Necessary and sufficient conditions for the well e^(−r²) + 20e^(−16r²) to bind

In the continuum in three dimensions, H = −∇² − g v(r) (ħ = 1, mass ½), with v(r) = e^(−r²) + 20e^(−16r²). For angular momenta ℓ = 0, 1, 2, 3, 5, 6 and 10, bound the coupling at which the first bound state appears.

Bounds and their coefficients are rounded outwards (lower bounds down, sufficient couplings up). The table of lower bounds and the errors come from the printed numbers.

With t = ln r and λ = ℓ + ½, a sector binds exactly when some w(t), which stands for √r times the radial function, has ∫(w′² + λ²w²) dt < g∫q w² dt, where q = r²v. Hölder's inequality and the sharp Sobolev inequality on the line then require g^p I(p) ≥ C(2λ)^(2p−1), with I(p) = ∫q^p dt and C = p^p Γ(p)²/((p − 1)^(p−1) Γ(2p)) (Glaser–Martin–Grosse–Thirring). p = 1 is Bargmann's condition.

I(1) = ∫ r(e^(−r²) + 20e^(−16r²)) dr = 9/8 = 1.125, so g ≥ 16λ/9
I(5/4) = ∫ r^(3/2) (e^(−r²) + 20e^(−16r²))^(5/4) dr ≈ 0.845279, so g ≥ 2.9495λ^(6/5)
I(3/2) = ∫ r²(e^(−r²) + 20e^(−16r²))^(3/2) dr ≈ 0.645944, so g ≥ 3.4175λ^(4/3)
I(2) = ∫ r³(e^(−r²) + 20e^(−16r²))² dr = 14409/36992 ≈ 0.389517, so g ≥ 3.7002λ^(3/2)
I(3) = ∫ r⁵(e^(−r²) + 20e^(−16r²))³ dr = 3168191/20699712 ≈ 0.153055, so g ≥ 3.6098λ^(5/3)
I(4) = ∫ r⁷(e^(−r²) + 20e^(−16r²))⁴ dr ≈ 0.0642112, so g ≥ 3.4086λ^(7/4)
I(6) = ∫ r¹¹(e^(−r²) + 20e^(−16r²))⁶ dr ≈ 0.0128077, so g ≥ 3.0845λ^(11/6)
p → ∞ is Hardy's bound. q peaks at r ≈ 0.266, where dq/dr = (2r − 2r³)e^(−r²) + (40r − 640r³)e^(−16r²) vanishes, and q ≤ 697/1335 gives g ≥ 1.9153λ².

The resulting lower bounds on g are:
ℓ | p = 1 | 5/4 | 3/2 | 2 | 3 | 4 | 6 | ∞
0 | 0.888 | 1.28 | 1.356 | 1.308 | 1.13 | 1.01 | 0.865 | 0.478
1 | 2.66 | 4.79 | 5.86 | 6.79 | 7.09 | 6.93 | 6.48 | 4.30
2 | 4.44 | 8.85 | 11.5 | 14.6 | 16.62 | 16.94 | 16.54 | 11.9
3 | 6.22 | 13.2 | 18.1 | 24.2 | 29.1 | 30.5 | 30.6 | 23.4
5 | 9.77 | 22.8 | 33.1 | 47.7 | 61.8 | 67.3 | 70.2 | 57.9
6 | 11.5 | 27.8 | 41.4 | 61.3 | 81.7 | 90.1 | 95.3 | 80.9
10 | 18.6 | 49.5 | 78.5 | 125 | 181 | 208 | 229.8 | 211

As v never rises, the s wave also needs √g ∫√v dr ≥ π/2 (Calogero–Cohn), and ∫√v dr ≈ 2.22649 gives g ≥ 0.49. Martin's s-wave condition is g² ∫v dr ∫r²v dr ≥ 1. Here ∫v dr = 3√π ≈ 5.31736 and ∫r²v dr = 21√π/64 ≈ 0.581586, so g ≥ 0.56.

Any trial w gives a sufficient coupling, the left side's integral over the right's. Calogero's has a kink at r = R, and the Sobolev optimizers are smooth.
ℓ = 0: √min(r/R, R/r) with R = 0.3 gives 1/0.59825, or 1.68. √sech(ln(r/0.34)) gives (3π/8)/0.845001, or 1.3942.
ℓ = 1: min(r/R, R/r)^(3/2) with R = 0.27 gives 3/0.28867, or 10.40. sech²(3 ln(r/0.32)/4) gives (24/5)/0.648056, or 7.407.
ℓ = 2: min(r/R, R/r)^(5/2) with R = 0.27 gives 5/0.18950, or 26.4. sech³(5 ln(r/0.28)/6) gives (64/7)/0.516337, or 17.71.
ℓ = 3: min(r/R, R/r)^(7/2) with R = 0.27 gives 7/0.14072, or 49.8. sech³(7 ln(r/0.26)/6) gives (64/5)/0.401784, or 31.86.
ℓ = 5: min(r/R, R/r)^(11/2) with R = 0.27 gives 11/0.092400, or 119.1. sech⁵(11 ln(r/0.26)/10) gives (512/21)/0.340564, or 71.590.
ℓ = 6: min(r/R, R/r)^(13/2) with R = 0.27 gives 13/0.078737, or 165.2. sech⁵(13 ln(r/0.26)/10) gives (6656/231)/0.296717, or 97.109.
ℓ = 10: min(r/R, R/r)^(21/2) with R = 0.27 gives 21/0.049318, or 426. sech⁸(21 ln(r/0.26)/16) gives (688128/12155)/0.238268, or 237.602.

A validated node count gives the true thresholds, and relative errors are measured from the middle of its interval. The table has them for the better upper bound and for the best finite p above. Its last columns share out the latter's loss, unless that is negligible, between the two inequalities, in the true state (uncertified).
ℓ | between | upper bound's error | p | its error | Hölder's share | Sobolev's
0 | 1.38537 and 1.38538 | 0.64% | 3/2 | 2.1% | 79% | 21%
1 | 7.3436 and 7.3437 | 0.86% | 3 | 3.5% | 81% | 19%
2 | 17.544 and 17.545 | 0.94% | 4 | 3.4% | 78% | 22%
3 | 31.718 and 31.719 | 0.45% | 6 | 3.5% | 73% | 27%
5 | 71.4908 and 71.4909 | 0.14% | 6 | 1.8% | 93% | 7%
6 | 97.0709 and 97.0710 | 0.039% | 6 | 1.8% | 97% | 3%
10 | 237.5617 and 237.5618 | 0.017% | 6 | 3.3% | 79% | 21%